H in a magnetic field of 0.8 and in a tube of radius 3, m = −1: finding a lower bound with a short, complete proof

An electron moves at distance r from a charge 1 fixed at the origin, and at distance ρ from the z axis. A magnetic field of strength 0.8 is parallel to z. In the symmetric gauge, and with spin left out, it adds 0.8²/8 times the squared distance from the axis, and 0.8/2 times the angular momentum about it. A hard wall confines it to ρ ≤ 3. E is the lowest level with angular momentum −1 about the z axis. In atomic units
  H = −∇²/2 + V, with V = −1/r − 2/5 + 2ρ²/25.
A large variational calculation gives E ≈ 0.141679 (computed). The task is to prove a lower bound without a basis set.

The configurations are 0 ≤ ρ ≤ r with ρ ≤ 3. The lowest state is unique and has no nodes beyond those that its symmetry forces, so it is χ times a function of r and ρ, where χ = x − iy. As ∇²χ = 0, ∇²(χf) = χΔf, where Δf = ∇²f + 2∇χ·∇f/χ. Then
  |∇r|² = 1, |∇ρ|² = 1, ∇r·∇ρ = ρ/r, Δr = 4/r, Δρ = 3/ρ.

The local energy of φ = χ exp(−S) is
  W = Hφ/φ = V + ΔS/2 − |∇S|²/2.
For any state ψ of this form, integration by parts gives ⟨ψ|H − W|ψ⟩ = ∫|∇ψ − ψ∇φ/φ|²/2 ≥ 0, so E ≥ inf W (Barta's inequality). Here S must be finite inside the region. It may have cusps, but no kink across a surface, which would add a delta function to W. To be checked by hand, the proof must be short, so allow at most 20 terms in the numerator of W minus a constant, as one fraction in r and ρ. Limits are for ε → 0⁺. Proved bounds are rounded outwards.

A beam search adds simple terms to S one at a time, within that limit, with constants sized from the variational calculation. At each step it keeps up to three forms of S, judged by their gap to the computed E and the length of the numerator, and in all it tries about 55. The steps below retrace the winning form, and show in hindsight that all but the last fall short of the final bound. Each new term is compared with others that are picked afterwards, from those that do clearly worse, or from the best few of those that are too long for the search.

Start with S = αr + β ln(9 − ρ²), for which
  W = (2α − 1)/r − α²/2 − 2/5 + 2ρ²/25 − 4β/(9 − ρ²) + 2αβρ²/(r(9 − ρ²)) − 2(β² + β)ρ²/(9 − ρ²)².
A search over simple configurations finds a few that bound inf W from above.
  At r = 3 − ε, ρ = 3 − ε (at the wall, perpendicular to the axis), ε²W tends to C₁ = −β²/2 − β/2, which must not be negative.
  At r = ε, ρ = ε (at the origin, perpendicular to the axis), εW tends to C₂ = 2α − 1, which must not be negative.
  At r = 1/ε, ρ = 0 (far away, along the axis), W tends to W₁ = −α²/2 − 4β/9 − 2/5.
So inf W ≤ W₁ + C₁ + C₂/3 = −α²/2 − β²/2 + 2α/3 − 17β/18 − 11/15 = −211/3240 − (3α − 2)²/18 − (18β + 17)²/648. Whatever the coefficients, that is at most −0.06.

Some candidates for a term γf, with all the coefficients optimized (computed):
  f | terms in the numerator | best γ | inf W
  ρ² | 8 | 0.053 | 0.074
  rρ²/(1 + r) | 26 | 0.069 | 0.092
  ρ⁴/r | 18 | 0.0066 | −0.081
The winning form has f = ρ², for which Δf = 8, so that S = αr + β ln(9 − ρ²) + γρ².
The optimum has α ≈ 0.555, β ≈ −0.938 and γ ≈ 0.0529. To leave room to round the coefficients, aim for E ≥ 0.07. No short proof of that is found, so settle for E ≥ 0.05. The best bound proved along the way is E ≥ 0.07, with S = 11r/20 − 19 ln(9 − ρ²)/20 + ρ²/20, but its proof is not short enough to check by hand.

Round the coefficients to fractions one at a time, optimizing the rest again. Repeat with larger denominators, and keep the shortest proof found. With S = 14r/25 − 9 ln(9 − ρ²)/10 + 3ρ²/50,
  ∂S/∂r = 14/25
  ∂S/∂ρ = 3ρ/25 + 9ρ/(5(9 − ρ²)) = 3ρ(24 − ρ²)/(25(9 − ρ²))
  ΔS = 56/(25r) + 12/25 + 36/(5(9 − ρ²)) + 18ρ²/(5(9 − ρ²)²)
Multiply W − 0.05 by D = 2500r(9 − ρ²)², which is positive, one part at a time:
  D(V − 0.05) = −202500 − 91125r + 45000ρ² + 36450rρ² − 2500ρ⁴ − 4725rρ⁴ + 200rρ⁶
  DΔS/2 = 226800 + 129600r − 50400ρ² − 15300rρ² + 2800ρ⁴ + 600rρ⁴
  D|∇S|²/2 = 392r(9 − ρ²)² + 168ρ²(24 − ρ²)(9 − ρ²) + 18rρ²(24 − ρ²)²
    = 31752r + 36288ρ² + 3312rρ² − 5544ρ⁴ − 472rρ⁴ + 168ρ⁶ + 18rρ⁶
  N = D(W − 0.05) = 24300 + 6723r − 41688ρ² + 17838rρ² + 5844ρ⁴ − 3653rρ⁴ − 168ρ⁶ + 182rρ⁶
Put r = 3v + w and ρ = 3v, with 0 ≤ v ≤ 1 and w ≥ 0. Then
  N = 24300 + 20169v + 6723w − 375192v² + 481626v³ + 160542v²w + 473364v⁴ − 887679v⁵ − 295893v⁴w − 122472v⁶ + 398034v⁷ + 132678v⁶w
    = 200(1 − v²)(2 − 5v + 3v²)²(28 + 170v + 145v²) + 50(1 + 120v⁶)(5 − 6v)² + 5000v⁵(6 − 7v)² + 1000v⁴(3 − 4v²)² + 3(1 − v)(2241w + 2241vw + 25758v²w + 907v⁷) + (1 − v)²(630 + 406v + 2390v² + 89991v²w + 1717v⁴ + 257256v³w + 9755v⁵ + 128628v⁴w + 31721v⁶) + 20 + 23v + 57v⁴ + 4050v⁶w
In the final forms, every term is a product of squares and of factors that are nonnegative in the allowed ranges, so W ≥ 0.05 everywhere, and E ≥ 0.05.